Building the Kantorovich potential of six electrons on 11 sites of a simple cubic lattice

A finite lattice model has six electrons, at most one per site. The sites are A (3,1,0), B (3,2,0), C (3,0,1), D (3,1,1), E (4,1,1), F (0,2,1), G (1,2,1), H (2,2,1), J (3,2,1), K (1,3,1), L (2,3,1). The Coulomb pair energy 100/r is rounded to w = 100, 71, 58, 50, 45, 41, 35, 33, 32, 30, 28, 24 at squared distances r² = 1, 2, 3, 4, 5, 6, 8, 9, 10, 11, 13, 17. The mean occupations are ρ = A 0.55, B 0.65, C 0.25, D 0.3, E 0.65, F 0.75, G 0.7, H 0.55, J 0.55, K 0.35, L 0.7. A plan is a mixture of configurations (lists of occupied sites) with these means, and V is the least mean repulsion of any plan. No quantum state with these occupations has less.

The pair energies are
    B  C   D   E  F   G   H   J   K   L
A 100 71 100  71 30  41  58  71  33  41
B     45  71  58 32  45  71 100  41  58
C        100  71 28  35  45  50  28  32
D            100 32  45  71 100  35  45
E                24  32  45  71  28  35
F                   100  50  33  71  45
G                       100  50 100  71
H                           100  71 100
J                                45  71
K                                   100

Given any potential u on the sites, call a configuration's repulsion minus its sum of u its net energy. If c is the lowest of the 462 net energies, averaging gives V ≥ c + Σ u_i ρ_i. Start from the Hartree potential Σ_{j≠i} w_ij ρ_j, rounded: u = A 321, B 330, C 274, D 384, E 263, F 242, G 337, H 397, J 373, K 338, L 317. The lowest is BCDFHK, with c = 791 − 330 − 274 − 384 − 242 − 397 − 338 = −1174, so V ≥ −1174 + 1926.8 = 752.8.

If every lowest configuration has at most k electrons in a set S, but ρ(S) > k, raising u on S by δ gains δ(ρ(S) − k), until a fuller configuration ties. Each step scans many sets for an S with a large gain. It lists the configurations that are lowest, then one that ties with them soonest and its present net energy. A site written twice counts double, and is raised by 2δ.
1. S = ABCEFGL has ρ = 4.25 but gets 3 from BCDFHK. BCDFGL has 5 there, at 784 − 330 − 274 − 384 − 242 − 337 − 317 = −1100, so δ = 74/2 = 37. Now u = (358, 367, 311, 384, 300, 279, 374, 397, 373, 338, 354), c = −1285, V ≥ 799.05.
2. S = ABDEHJL has ρ = 3.95 but gets 3 from BCDFGL, BCDFHK. BCEFHL has 4 there, at 739 − 367 − 311 − 300 − 279 − 397 − 354 = −1269, so δ = 16. Now u = (374, 383, 311, 400, 316, 279, 374, 413, 389, 338, 370), c = −1333, V ≥ 814.25.
3. S = ABEGHJKL has ρ = 4.7 but gets at most 4 from BCDFGL, BCDFHK, BCEFHL. BCEGHL has 5 there, at 843 − 383 − 311 − 316 − 374 − 413 − 370 = −1324, so δ = 9. Now u = (383, 392, 311, 400, 325, 279, 383, 422, 398, 347, 379), c = −1369, V ≥ 820.55.
4. S = BFGHJKL has ρ = 4.25 but gets 4 from BCEFHL, BCEGHL. BCFGJL has 5 there, at 795 − 392 − 311 − 279 − 383 − 398 − 379 = −1347, so δ = 22. Now u = (383, 414, 311, 400, 325, 301, 405, 444, 420, 369, 401), c = −1457, V ≥ 826.05.
5. S = ADEFGHJKL has ρ = 5.1 but gets 4 from BCEFHL, BCEGHL, BCFGJL. ABEFHK has 5 there, at 783 − 383 − 414 − 325 − 301 − 444 − 369 = −1453, so δ = 4. Now u = (387, 414, 311, 404, 329, 305, 409, 448, 424, 373, 405), c = −1473, V ≥ 830.45.
6. S = ABDGHJ has ρ = 3.3 but gets at most 3 from ABEFHK, AEFGJL, BCEFHL, BCEGHL, BCFGJL, BDEFGL, BDEFHK. ABCGJL has 4 there, at 881 − 387 − 414 − 311 − 409 − 424 − 405 = −1469, so δ = 4. Now u = (391, 418, 311, 408, 329, 305, 413, 452, 428, 373, 405), c = −1485, V ≥ 831.65.
7. S = FGHKL has ρ = 3.05 but gets at most 3 from ABCGJL, ABEFHK, AEFGJL, BCEGHL, BCFGJL, BDEFGL, BDEFHK. BDFHKL has 4 there, at 893 − 418 − 408 − 305 − 452 − 373 − 405 = −1468, so δ = 17. Now u = (391, 418, 311, 408, 329, 322, 430, 469, 428, 390, 422), c = −1536, V ≥ 832.5.
8. S = HJ has ρ = 1.1 but gets at most 1 from ABEFHK, AEFGJL, BCEGHL, BCFGJL, BDEFGL, BDEFHK, BDFHKL. AEFHJK has 2 there, at 801 − 391 − 329 − 322 − 469 − 428 − 390 = −1528, so δ = 8. Now u = (391, 418, 311, 408, 329, 322, 430, 477, 436, 390, 422), c = −1544, V ≥ 833.3.
9. S = ABDGHJ has ρ = 3.3 but gets 3 from ABEFHK, AEFGJL, AEFHJK, BCEGHL, BCFGJL, BCFHJK, BDEFHK, BDFHKL. ABEGHK has 4 there, at 894 − 391 − 418 − 329 − 430 − 477 − 390 = −1541, so δ = 3. Now u = (394, 421, 311, 411, 329, 322, 433, 480, 439, 390, 422), c = −1553, V ≥ 834.2.
10. S = ACD has ρ = 1.1 but gets 1 from ABEFHK, ABEGHK, ABEGHL, AEFGJL, AEFHJK, BCEGHL, BCFGJL, BCFHJK, BDEFHK, BDFGHL, BDFHKL. ABDFHK has 2 there, at 866 − 394 − 421 − 411 − 322 − 480 − 390 = −1552, so δ = 1. Now u = (395, 421, 312, 412, 329, 322, 433, 480, 439, 390, 422), c = −1554, V ≥ 834.3.
11. S = ABCDDEGHJJKL has ρ = 6.1 but gets at most 6 from ABDFHK, ABEFHK, ABEGHK, ABEGHL, ACFGJL, ACFHJK, AEFGJL, AEFHJK, BCEGHL, BCFGJL, BCFHJK, BDEFHK, BDFGHL, BDFHKL. ACGJKL has 7 there, at 839 − 395 − 312 − 433 − 439 − 390 − 422 = −1552, so δ = 2. Now u = (397, 423, 314, 416, 331, 322, 435, 482, 443, 392, 424), c = −1566, V ≥ 834.5.
12. S = ABCDDEHJJL has ρ = 5.05 but gets at most 5 from 15 configurations. BDFGJL has 6 there, at 898 − 423 − 416 − 322 − 435 − 443 − 424 = −1565, so δ = 1. Now u = (398, 424, 315, 418, 332, 322, 435, 483, 445, 392, 425), c = −1571, V ≥ 834.55.

The lowest configurations can now be mixed into ρ, and such a plan attains the bound:
probability | configuration | repulsion | sum of u
0.2 | ABEGHL | 926 | 2497
0.2 | BDEFHK | 800 | 2371
0.15 | AEFGJL | 786 | 2357
0.15 | BCFGJL | 795 | 2366
0.1 | AEFHJK | 801 | 2372
0.05 | ACFGJL | 769 | 2340
0.05 | ACGJKL | 839 | 2410
0.05 | BDFGHL | 936 | 2507
0.05 | BDFGJL | 898 | 2469
Hence V = 0.2·926 + 0.2·800 + 0.15·786 + 0.15·795 + 0.1·801 + 0.05·769 + 0.05·839 + 0.05·936 + 0.05·898 = 834.55, which is 128.75 below the mean field, Σ_{i<j} w_ij ρ_i ρ_j ≈ 963.3. Relative to that 128.75, the gap was 63% initially, 11% after step 3, 2.3% after step 6, 0.27% after step 9 and 0.039% after step 11.

Other starting points would have given:
trial potential | u, rounded | lowest | V ≥ | gap
zero | 0, 0, 0, 0, 0, 0, 0, 0, 0, 0, 0 | BCEFKL | 696 | 108%
the Fermi–Amaldi potential, 5/6 of Σ_{j≠i} w_ij ρ_j | 268, 275, 229, 320, 219, 201, 281, 331, 311, 281, 264 | BCDFHK | 759.45 | 58%
the potential of ρ less the one unit of charge nearest the site (its own first) | 276, 295, 212, 314, 229, 217, 307, 352, 328, 273, 287 | BDEFHK | 807.7 | 21%